Choosing moments to bound the energy of a C₁₄H₁₄ dianion with one hexagon in the Hubbard model

The neutral parent is C₁₄H₁₄, with the SMILES [CH2]C(=C)C=C1C(C([CH2])=C)=CC=CC1=C. Its 14 carbons, numbered in that order, have one π orbital each, and the 14 bonds are 1–2–3, 4–5–6–7–8, 10–11–12–13–14, 2–4, 5–13, 6–10 and 7–9. The Hamiltonian is H = −t Σ hᵢⱼ + U Σ nᵢ↑nᵢ↓, where hᵢⱼ = Σσ (c†ᵢσ cⱼσ + h.c.) hops along a bond. Here t = 1 and U = 2, so energies are in units of t.

E₀ is the lowest energy of this finite lattice model with 16 π electrons. Which of 10 families of constraints raise a lower bound on it most cheaply?

Bounds are rounded outwards (lower ones down, upper ones up), and in the table of candidates, shares between 1.5% and 2% are rounded down. Unless stated otherwise, gaps and percentages come from the printed numbers.

The Hückel levels are ±2.3543, ±1.7955, ±1.6777, ±1.2161, ±0.9374, ±0.2474 and 0 (twice), so 16 free electrons close a shell below a gap of 0.2474, at a total of −16.46. With the interaction, the best determinant found, with Sᶻ = 1, gives E₀ ≤ −7.441, and a matrix-product state of bond dimension 200 gives E₀ ≤ −8.095. Their difference, 0.654, serves as the correlation energy.

A ground state makes the matrix ⟨A†B⟩ positive semidefinite for A, B in any list of operators, and has ⟨A†(Σnᵢ − 16)⟩ = 0, so the least ⟨H⟩ under these conditions is a lower bound. The first list has 1, cᵢσ, nᵢ, nᵢ↑nᵢ↓, cᵢ↑cᵢ↓, the spins Sᵢ and their adjoints. Averaging over spin rotations and the four permutations of the atoms that preserve H leaves 498 unknown moments, and the bound is −12.457. No state has the optimal moments found. They make atom 7 empty, single and double with probabilities p₀ = 0.000, p₁ = 1.000 and p₂ = 0.000, for which Cauchy–Schwarz limits √(⟨h₆₇⟩² + ⟨h₇₈⟩² + ⟨h₇₉⟩²) to √(8p₁)(√p₀ + √p₂) = 0.00, yet they have √(0.738² + 1.308² + 1.308²) = 1.99.

At atom 2 the equations of motion are
  [c₂↑, H] = −c₁↑ − c₃↑ − c₄↑ + 2n₂↓c₂↑,
  [n₂↓c₂↑, H] = 2n₂↓c₂↑ − (n₂↓c₁↑ − S⁻₂c₁↓ + c†₁↓c₂↑c₂↓) − (n₂↓c₃↑ − S⁻₂c₃↓ + c†₃↓c₂↑c₂↓) − (n₂↓c₄↑ − S⁻₂c₄↓ + c†₄↓c₂↑c₂↓).
They suggest some of these 10 candidates, each taken together with adjoints, spin-rotated images and i ↔ j:
- Hubbard operators: nᵢ↓cᵢ↑ on the 14 atoms
- bond hops: c†ᵢσ cⱼσ′ on the 14 bonds
- spin-dressed electrons: Sᶻᵢcⱼ↑ + S⁻ᵢcⱼ↓ on the 14 bonds
- pair-dressed holes: c†ⱼ↓cᵢ↑cᵢ↓ on the 14 bonds
- electron triples: cᵢ↑cᵢ↓cⱼ↑ on the 14 bonds
- distant spin dressings: Sᶻᵢcₖ↑ + S⁻ᵢcₖ↓ on the 19 pairs i, k two bonds apart
- distant pairs: cᵢσ cₖσ′ on the 19 pairs i, k two bonds apart
- two-site density matrices: ρ ⪰ 0 on the 14 bonds
- three-site density matrices: ρ ⪰ 0 on the 19 connected triples
- stationarity conditions: ⟨[H, A†B]⟩ = 0, true of any eigenstate, for A and B of the form cᵢ↑ or nᵢ↓cᵢ↑

Each round tries every candidate left. The table gives the share of the remaining gap that it closes, and in brackets the moments that it adds. Of those that close at least 2% and a third of the round's largest share, the best per added moment is kept. A row ends when its family is kept, and too large means over 3500 moments. We stop after six rounds. Figures for sets whose bounds aren't printed use unrounded values.

candidate | round 1 | round 2 | round 3 | round 4 | round 5 | round 6
Hubbard operators | 77% (202) | 68% (166)
bond hops | 63% (645) | 46% (621) | 7% (621) | 1.9% (572) | 1% (474) | 1% (474)
spin-dressed electrons | 0% (535) | 38% (499) | 45% (743)
pair-dressed holes | 46% (508) | 25% (484) | 12% (728) | 14% (1151) | 13% (972) | 11% (972)
electron triples | 0% (343) | 2% (319) | 0% (319) | <0.1% (302) | 1.6% (204) | 1.5% (204)
distant spin dressings | 0% (833) | 6% (833) | 38% (1074) | 32% (1688) | too large | too large
distant pairs | 0% (453) | 2% (453) | 4% (421) | 3% (421) | 0% (404) | 0% (404)
two-site density matrices | 34% (36)
three-site density matrices | 60% (1189) | 39% (1153) | 31% (1104) | 22% (925)
stationarity conditions | 0% (266) | 1% (254) | 14% (193) | 2% (193) | 5% (158)

round | added | moments | largest block | seconds for the kept set | E₀ ≥ | gap/correlation energy
1 | two-site density matrices | 534 | 24 | 0.5 | −10.988 | 442%
2 | Hubbard operators | 700 | 24 | 0.6 | −9.028 | 143%
3 | spin-dressed electrons | 1443 | 48 | 2.5 | −8.611 | 79%
4 | three-site density matrices | 2368 | 48 | 11 | −8.498 | 62%
5 | stationarity conditions | 2526 | 48 | 16 | −8.479 | 59%
6 | pair-dressed holes | 3498 | 72 | 30 | −8.437 | 52%

The spin-dressed electrons work together with the two-site density matrices: they raise the bound by under 0.001 in round 1, but by 1.113 in round 2. Once the Hubbard operators are in, the gain from bond hops falls from 1.329 to 0.067. Leaving one family out of the final set multiplies its gap by 1.00 (two-site density matrices), 1.87 (Hubbard operators), 1.52 (spin-dressed electrons), 1.26 (three-site density matrices), 1.03 (stationarity conditions) and 1.12 (pair-dressed holes).

Here are some uncertified moments of the optima found, beside the symmetry-averaged trial state's. Some spin correlations are left out.

moment | round 1 | round 2 | round 6 | trial state
⟨n₁⟩ | 1.403 | 1.102 | 1.187 | 1.087
⟨n₂⟩ | 1.122 | 1.145 | 1.099 | 1.070
⟨n₄⟩ | 1.042 | 1.185 | 1.163 | 1.286
⟨n₅⟩ | 1.026 | 1.141 | 1.097 | 1.113
⟨n₆⟩ | 1.040 | 1.149 | 1.108 | 1.183
⟨n₁↑n₁↓⟩ | 0.414 | 0.143 | 0.236 | 0.157
⟨n₂↑n₂↓⟩ | 0.183 | 0.277 | 0.252 | 0.234
⟨n₄↑n₄↓⟩ | 0.077 | 0.241 | 0.252 | 0.364
⟨n₅↑n₅↓⟩ | 0.067 | 0.253 | 0.238 | 0.262
⟨n₆↑n₆↓⟩ | 0.075 | 0.239 | 0.240 | 0.304
⟨h₁₂⟩ | 1.124 | 1.171 | 1.149 | 1.102
⟨h₂₄⟩ | 1.154 | 0.914 | 0.913 | 0.982
⟨h₄₅⟩ | 1.088 | 1.178 | 1.208 | 1.146
⟨h₅₆⟩ | 1.087 | 0.960 | 0.974 | 1.042
⟨h₅,₁₃⟩ | 0.985 | 0.820 | 0.810 | 0.808
⟨S₁·S₂⟩ | – | – | −0.199 | −0.203
⟨S₂·S₄⟩ | – | – | −0.108 | −0.122
⟨S₄·S₅⟩ | – | – | −0.213 | −0.171
⟨S₅·S₆⟩ | – | – | −0.137 | −0.141

The mean occupations per one-electron orbital, each rounded on its own, are:

level | round 1 | round 2 | round 6 | trial state
−2.3543 | 1.988 | 1.998 | 1.975 | 1.973
−1.7955 | 1.980 | 1.989 | 1.969 | 1.961
−1.6777 | 1.976 | 1.992 | 1.967 | 1.961
−1.2161 | 1.967 | 1.961 | 1.950 | 1.956
−0.9374 | 1.994 | 1.938 | 1.947 | 1.946
−0.2474 | 1.971 | 1.794 | 1.880 | 1.930
0.0000 | 1.863 | 1.293 | 1.424 | 1.000
0.2474 | 0.329 | 1.206 | 1.038 | 1.852
0.9374 | 0.024 | 0.219 | 0.156 | 0.165
1.2161 | 0.027 | 0.147 | 0.105 | 0.086
1.6777 | 0.007 | 0.069 | 0.066 | 0.068
1.7955 | 0.006 | 0.068 | 0.066 | 0.063
2.3543 | 0.005 | 0.032 | 0.033 | 0.039

With the multipliers checked in interval arithmetic, the families kept give −8.437 ≤ E₀ ≤ −8.095. For other values of U, here is the bracket with the first list and Hubbard operators, and the share of it that one more family closes. Families that would need 1800 moments or more in the original model are left out.

U | 1 | 4 | 8 | 16
E₀ ≤ | −11.917 | −1.746 | 8.539 | 26.072
E₀ ≥ | −12.394 | −3.473 | 6.057 | 23.173
bond hops | 6% | 9% | 6% | 4%
spin-dressed electrons | 43% | 51% | 55% | 57%
pair-dressed holes | 10% | 7% | 5% | 3%
electron triples | 0% | 0% | 0% | 0%
distant spin dressings | 42% | 35% | 30% | 27%
distant pairs | 0% | 0% | 0% | 0%
two-site density matrices | 8% | 15% | 34% | 55%
stationarity conditions | 1% | 2% | 2% | 2%